Which importance score picks the best cubic operators

Example 1: phosphine oxide, in 6-31G*

Phosphine oxide (H₃OP, SMILES O=[PH3]). Its nuclei are fixed at these points, in Å:
O 0 1.074 0
P 0 −0.379 0
H3 0.627 −0.971 1.086
H4 −1.254 −0.971 0
H5 0.627 −0.971 −1.086
We keep 14 electrons in 32 localized RHF/6-31G* orbitals, and freeze 12 core electrons. Filled in Hartree–Fock: 1 = sp(O), 2 = px(O), 3 = pz(O), 4 = σ(O–P), 5 = σ(P–H3), 6 = σ(P–H4), 7 = σ(P–H5). Empty: 8 = σ*(O–P), 9 = σ*(P–H3), 10 = σ*(P–H4), 11 = σ*(P–H5). Outer (empty, and beyond the valence shells): 12–20 = s, px, py, pz, dxy, dyz, dz², dxz, dx²−y² on O; 21–29 = s, px, py, pz, dxy, dyz, dz², dxz, dx²−y² on P; 30 = s on H3; 31 = s on H4; 32 = s on H5.

H is the Hamiltonian in these orbitals, defined by its integrals rounded to doubles, and E₀ is its lowest singlet energy, in this finite basis and not the continuum. Energies are in millihartree, measured from the Hartree–Fock energy, rounded to −417.30383 hartree. Hartree–Fock means the solution that our iterations reach, which need not be the lowest. Bounds are proved, rounding errors included, and other numbers are only computed. The bounds are rounded outwards, and the windows between them come from the printed numbers. A solve can stop short of its optimum, usually by under 0.1 millihartree, so two solves of the same program can differ slightly.

A lower bound L comes from a semidefinite program that writes H − L as a sum of squares, plus terms that vanish at this electron number and spin. The P, Q and G conditions supply the squares O†O in which O is a sum of terms a_p a_q (P), of terms a†_p a†_q (Q), or of terms a†_p a_q and a constant (G). The T2′ condition supplies (C + u)†(C + u) + (C + v)(C + v)†, whose three-body parts cancel. Here C is a sum of cubic terms a†_p a_q a_r, and u and v are sums of single annihilators. We use the doublet part of T2′, in which C has spin ½ and is a sum of terms E_pq a_r, where E_pq = a†_p↑ a_q↑ + a†_p↓ a_q↓. The dual program minimizes the energy over one- and two-electron density matrices that give the vanishing terms a zero mean and no allowed square a negative one. No real state need have these relaxed density matrices. A square's mean is a quadratic form in its coefficients, so each condition says that this form's matrix has no negative eigenvalue. To write it, we normal-order the terms with respect to Hartree–Fock, and count distinct products of spin-orbital operators as orthonormal.

An upper bound comes from a trial state, for which we try two or more choices of orbitals and starting point, suggested by a rough solve with T2′, and keep the most promising. Apart from the bound, we compute the state's second-order perturbation correction, from a random sample of its terms if there are too many to sum.

A selected-CI trial state of about 1.8 million determinants in localized orbitals gives E₀ ≤ −304.3, and second-order perturbation theory would lower its energy by 4.7. P, Q and G give E₀ ≥ −400.4, so the window between the bounds is 96.1 wide.

The whole T2′ matrix has rows for 32³ = 32768 index triples pqr. It gives E₀ ≥ −312.0, a window of 7.7. We now start from no triples, and add them in batches. In each round every score below proposes the remaining triples that it ranks highest, we solve with each proposal, and we keep the one that gains most. The batches' sizes are drawn at random, first as 2% to 4% of all triples and then as 45% to 90% of those that we have, and rounded to one figure. We stop once we have 97% of the whole matrix's gain, or when the next batch, before rounding, would take us past 70% of its triples. The triples pqr and prq go together, with the larger of their scores. We work out the scores with energies in hartree, and add 10⁻⁷ d_p d_q d_r to break ties. Here d_p is how far the trial state's occupation of p lies from Hartree–Fock's, and Γ_ps,qr = Σ_στ ⟨a†_pσ a†_sτ a_rτ a_qσ⟩ is the two-electron density matrix.
- median change: the median of d_p, d_q and d_r.
- product: d_p d_q d_r.
- occupied indices: how many of p, q and r are occupied in Hartree–Fock.
- integrals: the sum of (pq|sr)² over s ≠ r.
- discrepancy: the sum over s of the squared difference between the present relaxed Γ_ps,qr and the trial state's.
- eigenvectors: the squared coefficient of the triple in the ten lowest eigenvectors of the whole T2′ matrix at the present relaxed density matrices, each weighted by the size of its eigenvalue, and averaged over pqr and prq.
- weighted eigenvectors: the triple's diagonal element in the whole T2′ matrix at the present relaxed density matrices, times its squared coefficient in the ten lowest eigenvectors, each weighted by the size of its eigenvalue, and averaged over pqr and prq.

In order of the orbitals, d = 0.026, 0.044, 0.044, 0.030, 0.029, 0.030, 0.029, 0.026, 0.031, 0.031, 0.031, 0.007, 0.012, 0.007, 0.012, 0.005, 0.005, 0.005, 0.005, 0.005, 0.003, 0.004, 0.003, 0.004, 0.007, 0.007, 0.005, 0.005, 0.004, 0.003, 0.003, 0.003.

Before trying a change, we find the lowest and the fifth-lowest eigenvalue of the enlarged T2′ matrix at the present relaxed density matrices, in thousandths. A negative eigenvalue is a violation, and any above −0.05 is shown as 0. For each proposal we also give its two highest triples, and its commonest patterns. A pattern such as e†ff says that p is an empty valence orbital and q and r are filled, and o is outer.

Round 1, with a batch of at most 700 triples.
score | highest triples | patterns | lowest eigenvalue | fifth
median change | (3,3,3) (2,3,3) | f†fo 24%, o†ff 12%, f†fe 10% | −3.8 | −0.6
product | (3,3,3) (3,3,2) | f†ff 31%, f†fe 27%, e†fe 16% | −7.6 | −4.5
occupied indices | (3,3,3) (2,3,3) | f†ff 49%, f†fe 34%, e†ff 17% | −6.0 | −3.7
integrals | (4,8,4) (1,1,1) | o†fo 18%, f†fo 18%, o†eo 17% | −4.3 | −1.0
discrepancy | (3,3,2) (2,3,2) | e†ff 25%, f†fe 20%, o†ff 17% | −11.9 | −10.7
eigenvectors | (6,6,6) (5,5,5) | f†ff 31%, f†fe 27%, e†fe 18% | −12.7 | −7.1
weighted eigenvectors | (5,9,9) (7,11,11) | f†eo 20%, e†ff 20%, f†oo 16% | −15.4 | −10.3
Gains (here and below, from the unrounded bounds), largest first: weighted eigenvectors 8.9, discrepancy 6.3, eigenvectors 2.9, integrals 2.6, occupied indices 0.85, product 0.58, median change 0.04.
The best proposal makes 700 triples and gives E₀ ≥ −391.5, a window of 87.2.

Round 2, with a batch of at most 500 triples.
score | highest triples | patterns | lowest eigenvalue | fifth
median change | (2,3,3) (10,3,3) | f†fo 34%, o†ff 14%, f†fe 11% | −3.1 | −1.4
product | (2,3,3) (3,2,2) | f†ff 36%, f†fe 34%, e†fe 24% | −4.4 | −3.3
occupied indices | (2,3,3) (3,2,2) | f†ff 53%, f†fe 41% | −3.9 | −3.1
integrals | (1,1,1) (1,8,1) | o†fo 24%, o†eo 23%, o†oo 20% | −4.1 | −1.9
discrepancy | (1,2,1) (1,3,1) | o†ff 43%, f†fe 21%, f†eo 15% | −6.0 | −3.9
eigenvectors | (1,1,1) (4,4,3) | f†fe 35%, f†ff 35%, e†fe 20% | −5.2 | −4.3
weighted eigenvectors | (1,15,15) (1,13,13) | f†eo 49%, f†oo 33%, o†ff 10% | −8.9 | −5.9
Gains, largest first: weighted eigenvectors 12.2, discrepancy 10.6, integrals 5.7, eigenvectors 3.7, product 2.9, median change 2.5, occupied indices 2.5.
The best proposal makes 1199 triples and gives E₀ ≥ −379.3, a window of 75.0.

Round 3, with a batch of at most 600 triples.
score | highest triples | patterns | lowest eigenvalue | fifth
median change | (2,3,3) (10,3,3) | f†fo 28%, e†fo 13%, o†fe 13% | −2.2 | −1.6
product | (2,3,3) (3,2,2) | f†fe 43%, f†ff 31%, e†fe 18% | −4.2 | −3.2
occupied indices | (2,3,3) (3,2,2) | f†fe 50%, f†ff 41% | −3.7 | −3.0
integrals | (1,8,1) (1,12,1) | o†fo 22%, f†fo 22%, o†oo 21% | −3.1 | −2.0
discrepancy | (1,9,1) (1,11,1) | o†ff 44%, f†fe 21% | −4.3 | −2.8
eigenvectors | (6,3,2) (5,3,2) | f†fe 31%, f†ff 27%, e†fe 23% | −4.6 | −3.9
weighted eigenvectors | (7,27,24) (5,27,24) | f†oo 36%, f†eo 30%, f†fe 11% | −5.8 | −4.3
Gains, largest first: discrepancy 11.1, weighted eigenvectors 9.6, integrals 7.1, eigenvectors 4.4, median change 3.3, product 3.2, occupied indices 2.8.
The best proposal makes 1799 triples and gives E₀ ≥ −368.2, a window of 63.9.

Round 4, with a batch of at most 2000 triples.
score | highest triples | patterns | lowest eigenvalue | fifth
median change | (2,3,3) (10,3,3) | e†eo 19%, e†fo 14%, o†fe 14% | −4.4 | −3.3
product | (2,3,3) (3,2,2) | f†fo 23%, f†ff 12%, f†fe 11% | −5.0 | −3.9
occupied indices | (2,3,3) (3,2,2) | f†fo 58%, o†ff 17%, f†ff 12% | −4.0 | −3.3
integrals | (1,12,1) (1,14,1) | o†oo 26%, o†fo 19%, f†fo 14% | −4.2 | −2.8
discrepancy | (17,3,2) (16,3,2) | f†oo 30%, o†ff 28%, f†fo 18% | −5.6 | −3.6
eigenvectors | (19,19,8) (3,8,4) | f†fo 15%, e†fo 15%, o†fo 14% | −5.8 | −4.8
weighted eigenvectors | (2,14,14) (13,3,3) | f†oo 36%, f†eo 22% | −8.0 | −6.0
Gains, largest first: discrepancy 23.1, weighted eigenvectors 22.4, integrals 19.0, occupied indices 18.8, product 15.4, median change 14.3, eigenvectors 13.8.
The best proposal makes 3798 triples and gives E₀ ≥ −345.0, a window of 40.7.

Round 5, with a batch of at most 2000 triples.
score | highest triples | patterns | lowest eigenvalue | fifth
median change | (4,3,3) (6,3,3) | e†fo 19%, e†eo 19%, o†fe 19% | −3.0 | −2.2
product | (3,10,2) (4,3,3) | f†fo 21%, e†fo 17%, o†fe 17% | −3.5 | −2.7
occupied indices | (4,3,3) (2,4,3) | f†fo 78% | −3.1 | −2.0
integrals | (1,12,1) (1,14,1) | o†oo 28%, o†fo 20%, o†eo 11% | −3.8 | −2.6
discrepancy | (28,2,2) (24,2,1) | f†fo 22%, o†fe 17%, f†oo 15% | −3.7 | −2.9
eigenvectors | (3,19,2) (2,19,3) | o†fo 17%, e†fo 13%, f†fo 10% | −4.9 | −3.9
weighted eigenvectors | (3,19,2) (2,19,3) | f†fo 15%, f†oo 14%, e†eo 11% | −5.2 | −4.0
Gains, largest first: integrals 13.8, eigenvectors 13.8, discrepancy 12.6, weighted eigenvectors 12.3, product 10.7, median change 8.2, occupied indices 5.8.
The best proposal makes 5797 triples and gives E₀ ≥ −331.2, a window of 26.9.

Round 6, with a batch of at most 4000 triples.
score | highest triples | patterns | lowest eigenvalue | fifth
median change | (6,3,3) (7,3,3) | f†fo 28%, e†fo 19%, o†fe 19% | −3.9 | −2.6
product | (3,10,2) (6,3,3) | f†fo 28%, e†fo 18%, o†fe 18% | −3.5 | −2.5
occupied indices | (6,3,3) (3,6,2) | f†fo 37%, e†fo 20%, o†fe 19% | −3.2 | −2.6
integrals | (8,10,2) (12,23,1) | o†fo 19%, o†oo 18%, o†eo 16% | −3.1 | −2.1
discrepancy | (24,2,1) (2,24,19) | f†oo 22%, o†fe 17%, f†fo 16% | −4.0 | −2.7
eigenvectors | (3,10,2) (7,9,5) | o†fo 21%, e†fo 16%, o†eo 15% | −4.2 | −3.0
weighted eigenvectors | (3,10,2) (2,5,4) | f†fo 15%, f†oo 14%, o†fe 13% | −4.6 | −2.9
Gains, largest first: discrepancy 12.3, weighted eigenvectors 12.2, integrals 11.4, eigenvectors 11.4, occupied indices 11.0, product 10.6, median change 10.1.
The best proposal makes 9797 triples and gives E₀ ≥ −318.9, a window of 14.6.

Round 7, with a batch of at most 6000 triples.
score | highest triples | patterns | lowest eigenvalue | fifth
median change | (2,8,3) (2,14,3) | o†fo 24%, o†eo 15%, f†fo 14% | −1.0 | −0.8
product | (2,8,3) (3,10,6) | o†fo 26%, o†eo 16%, f†fo 14% | −1.1 | −0.8
occupied indices | (3,6,6) (1,6,3) | o†fo 54%, f†fo 14%, f†oo 13% | −1.3 | −0.8
integrals | (12,23,1) (26,28,26) | o†oo 28%, o†fo 24%, o†eo 19% | −1.1 | −1.0
discrepancy | (1,24,23) (1,26,12) | o†fo 40%, f†oo 17%, e†fo 11% | −1.3 | −1.1
eigenvectors | (15,14,1) (13,14,1) | o†fo 36%, o†eo 26%, o†oo 22% | −1.4 | −1.3
weighted eigenvectors | (15,10,10) (13,11,11) | o†fo 30%, o†eo 21%, o†oo 16% | −1.4 | −1.3
Gains, largest first: weighted eigenvectors 5.4, integrals 5.3, discrepancy 5.2, eigenvectors 5.1, occupied indices 4.3, product 4.0, median change 3.7.
The best proposal makes 15796 triples and gives E₀ ≥ −313.5, a window of 9.2.

So 48% of the triples gain 86.9 of the possible 88.4, or 98%.

Example 2: phosphine with its P–H2, P–H3 and P–H4 bonds stretched to 1.95 Å, in 6-31G*

The definitions and methods carry over from above, with every symbol now referring to this example.

Phosphine (H₃P, SMILES P), with its P–H2, P–H3 and P–H4 bonds stretched from 1.39 to 1.95 Å. Its nuclei are fixed at these points, in Å:
P 0 0.18 0
H2 −0.812 −0.9 −1.406
H3 −0.812 −0.9 1.406
H4 1.623 −0.9 0
We keep 8 electrons in 19 localized RHF/6-31G* orbitals, and freeze 10 core electrons. Filled in Hartree–Fock: 1 = s(P), 2 = σ(P–H2), 3 = σ(P–H3), 4 = σ(P–H4). Empty: 5 = σ*(P–H2), 6 = σ*(P–H3), 7 = σ*(P–H4). Outer (empty, and beyond the valence shells): 8–16 = s, px, py, pz, dxy, dyz, dz², dxz, dx²−y² on P; 17 = s on H2; 18 = s on H3; 19 = s on H4.

Energies are in millihartree, measured from the Hartree–Fock energy, rounded to −342.26194 hartree.

A selected-CI trial state of about 1 million determinants in localized orbitals gives E₀ ≤ −182.0, and second-order perturbation theory would lower its energy by 0.04. P, Q and G give E₀ ≥ −218.2, so the window between the bounds is 36.2 wide.

The whole T2′ matrix has rows for 19³ = 6859 index triples pqr. It gives E₀ ≥ −183.8, a window of 1.8. We now start from no triples, and add them in batches.
- least change: the least of d_p, d_q and d_r.
- exchange: the exchange integral (pq|qp) times d_r.
- relaxed Γ: the sum of Γ_ps,qr² over s in the present relaxed density matrices, for p and s different from q and r.
- trial Γ: the sum of Γ_ps,qr² over s in the trial state, for p and s different from q and r.
- random: a random number.

In order of the orbitals, d = 0.067, 0.118, 0.118, 0.118, 0.119, 0.119, 0.119, 0.006, 0.005, 0.006, 0.005, 0.008, 0.008, 0.007, 0.007, 0.007, 0.002, 0.002, 0.002.

Round 1, with a batch of at most 200 triples.
score | highest triples | patterns | lowest eigenvalue | fifth
least change | (5,5,5) (5,6,5) | f†fe 27%, e†fe 27%, f†ee 14% | −10.4 | −7.9
exchange | (17,17,5) (18,18,5) | o†fo 32%, o†eo 29%, f†fe 12% | −2.2 | −0.4
integrals | (17,17,5) (18,18,6) | o†fo 23%, o†oo 22%, o†eo 18% | −3.8 | 0
relaxed Γ | (2,5,5) (3,6,6) | o†ff 28%, f†eo 27%, e†ff 18% | −7.1 | −2.4
trial Γ | (3,6,6) (2,5,5) | f†eo 31%, o†ff 25%, e†ff 18% | −6.9 | −2.4
weighted eigenvectors | (5,2,2) (7,4,4) | f†fe 21%, f†ff 19%, f†ee 15% | −13.8 | −10.3
random | (17,17,6) (9,13,10) | o†fo 17%, o†eo 16%, o†oo 16% | 0 | 0
Gains (here and below, from the unrounded bounds), largest first: weighted eigenvectors 3.2, relaxed Γ 1.9, trial Γ 1.6, least change 0.72, integrals 0.38, exchange 0.13, random 0.00.
The best proposal makes 200 triples and gives E₀ ≥ −215.0, a window of 33.0.

Round 2, with a batch of at most 100 triples.
score | highest triples | patterns | lowest eigenvalue | fifth
least change | (6,5,5) (5,6,6) | e†fe 40%, f†fe 24%, e†ff 12% | −3.7 | −2.3
exchange | (17,17,5) (18,18,5) | o†fo 48%, o†eo 48% | −2.9 | −1.0
integrals | (17,17,5) (18,18,6) | o†fo 36%, o†eo 36% | −1.9 | −1.0
relaxed Γ | (16,1,1) (1,13,5) | o†ff 41%, f†eo 38%, e†ff 12% | −4.5 | −2.6
trial Γ | (16,4,1) (12,4,1) | o†ff 44%, f†eo 40%, e†ff 12% | −4.4 | −2.4
weighted eigenvectors | (1,13,6) (1,13,5) | f†eo 50%, o†ff 13%, f†ff 12% | −9.6 | −2.6
random | (1,17,4) (5,19,10) | o†fo 24%, o†eo 16%, o†oo 13% | −0.7 | −0.2
Gains, largest first: weighted eigenvectors 3.2, relaxed Γ 2.5, trial Γ 2.4, exchange 0.97, integrals 0.94, least change 0.73, random 0.22.
The best proposal makes 300 triples and gives E₀ ≥ −211.8, a window of 29.8.

Round 3, with a batch of at most 200 triples.
score | highest triples | patterns | lowest eigenvalue | fifth
least change | (6,5,5) (5,6,6) | f†fe 24%, e†fe 20%, e†ff 12% | −3.2 | −2.4
exchange | (17,17,5) (18,18,5) | o†fo 48%, o†eo 36% | −2.0 | −1.2
integrals | (17,17,5) (18,18,6) | o†oo 24%, o†fo 23%, o†eo 19% | −1.9 | −1.2
relaxed Γ | (16,4,1) (8,4,1) | o†ff 50%, f†eo 25%, f†oo 14% | −4.4 | −2.6
trial Γ | (16,4,1) (12,4,1) | o†ff 46%, f†eo 32%, f†oo 14% | −4.8 | −2.6
weighted eigenvectors | (4,16,7) (7,5,1) | f†eo 28%, f†oo 16%, e†eo 11% | −7.2 | −2.8
random | (13,8,5) (10,12,7) | o†oo 30%, o†fo 18%, f†oo 14% | −1.0 | −0.5
Gains, largest first: relaxed Γ 5.7, trial Γ 4.5, weighted eigenvectors 3.6, least change 1.6, exchange 1.6, integrals 1.6, random 0.59.
The best proposal makes 500 triples and gives E₀ ≥ −206.1, a window of 24.1.

Round 4, with a batch of at most 400 triples.
score | highest triples | patterns | lowest eigenvalue | fifth
least change | (6,5,5) (5,6,6) | f†fo 16%, f†fe 12%, e†fo 12% | −3.6 | −2.8
exchange | (17,17,5) (18,18,5) | o†fo 24%, o†eo 20%, o†fe 17% | −3.4 | −1.8
integrals | (17,17,5) (18,18,6) | o†fo 20%, o†oo 18%, f†fo 17% | −2.7 | −1.8
relaxed Γ | (11,1,1) (9,1,1) | f†oo 42%, f†eo 24%, o†ff 13% | −6.1 | −2.7
trial Γ | (1,9,7) (11,1,1) | f†oo 47%, f†eo 23%, o†ff 11% | −6.1 | −1.7
weighted eigenvectors | (5,16,5) (5,7,1) | f†eo 14%, e†eo 14%, f†fo 13% | −8.6 | −3.7
random | (6,17,10) (7,16,3) | o†oo 24%, o†eo 16%, o†fo 16% | −1.7 | −1.0
Gains, largest first: weighted eigenvectors 7.8, relaxed Γ 7.0, least change 5.4, trial Γ 5.4, exchange 4.1, integrals 3.5, random 2.0.
The best proposal makes 900 triples and gives E₀ ≥ −198.2, a window of 16.2.

Round 5, with a batch of at most 700 triples.
score | highest triples | patterns | lowest eigenvalue | fifth
least change | (5,7,6) (6,7,5) | o†fo 18%, o†eo 14%, f†fo 12% | −2.4 | −2.1
exchange | (17,17,5) (18,18,5) | o†fo 21%, o†eo 19%, o†fe 15% | −2.6 | −1.8
integrals | (17,17,5) (18,18,6) | o†oo 26%, o†fo 18%, o†eo 17% | −2.3 | −1.4
relaxed Γ | (11,4,1) (9,2,1) | f†oo 37%, o†fe 17%, f†fo 14% | −3.2 | −2.0
trial Γ | (4,10,9) (3,16,12) | f†oo 42%, f†fo 15%, f†eo 12% | −3.2 | −1.5
weighted eigenvectors | (6,11,6) (7,14,4) | f†oo 21%, o†fe 17%, e†fo 14% | −4.2 | −2.8
random | (8,8,3) (5,14,1) | o†oo 29%, o†fo 21%, o†eo 14% | −1.6 | −0.8
Gains, largest first: weighted eigenvectors 8.3, relaxed Γ 6.7, exchange 5.8, trial Γ 5.4, least change 4.7, integrals 4.0, random 2.4.
The best proposal makes 1599 triples and gives E₀ ≥ −190.0, a window of 8.0.

Round 6, with a batch of at most 1000 triples.
score | highest triples | patterns | lowest eigenvalue | fifth
least change | (5,7,6) (6,7,5) | o†fo 29%, o†eo 21%, o†oo 16% | −1.8 | −0.9
exchange | (17,17,5) (18,18,5) | o†fo 34%, o†eo 31%, o†oo 14% | −2.0 | −1.1
integrals | (17,17,5) (18,18,6) | o†oo 34%, o†fo 22%, o†eo 21% | −2.0 | −1.0
relaxed Γ | (4,16,15) (4,14,13) | f†oo 29%, o†fo 18%, f†fo 15% | −1.6 | −1.0
trial Γ | (4,16,15) (4,14,13) | f†oo 29%, o†fo 19%, f†fo 16% | −1.6 | −0.9
weighted eigenvectors | (8,5,5) (6,17,3) | o†fo 32%, f†oo 13%, o†eo 12% | −2.4 | −1.2
random | (12,15,1) (15,19,18) | o†oo 31%, o†fo 21%, o†eo 20% | −1.1 | −0.6
Gains, largest first: weighted eigenvectors 4.3, exchange 3.7, integrals 3.6, relaxed Γ 3.2, trial Γ 3.1, least change 2.7, random 1.7.
The best proposal makes 2599 triples and gives E₀ ≥ −185.7, a window of 3.7.

Round 7, with a batch of at most 1000 triples.
score | highest triples | patterns | lowest eigenvalue | fifth
least change | (4,6,5) (5,13,6) | o†oo 31%, o†eo 21%, o†fo 17% | −0.4 | −0.2
exchange | (17,17,5) (18,18,5) | o†eo 34%, o†fo 25%, o†oo 19% | −0.6 | −0.4
integrals | (17,17,5) (18,18,6) | o†oo 40%, o†eo 26%, o†fo 15% | −0.6 | −0.3
relaxed Γ | (1,8,3) (1,8,4) | o†fo 26%, f†oo 17%, f†fo 14% | −0.5 | −0.2
trial Γ | (1,8,3) (1,8,2) | o†fo 25%, f†oo 17%, f†fo 14% | −0.5 | −0.2
weighted eigenvectors | (19,5,5) (13,11,1) | o†fo 35%, o†eo 26%, o†oo 12% | −0.7 | −0.4
random | (7,18,14) (14,10,3) | o†oo 40%, o†fo 21%, o†eo 17% | −0.3 | −0.1
Gains, largest first: weighted eigenvectors 1.2, exchange 1.2, integrals 1.1, relaxed Γ 0.96, trial Γ 0.95, least change 0.73, random 0.56.
The best proposal makes 3599 triples and gives E₀ ≥ −184.4, a window of 2.4.

So 52% of the triples gain 33.8 of the possible 34.4, or 98%.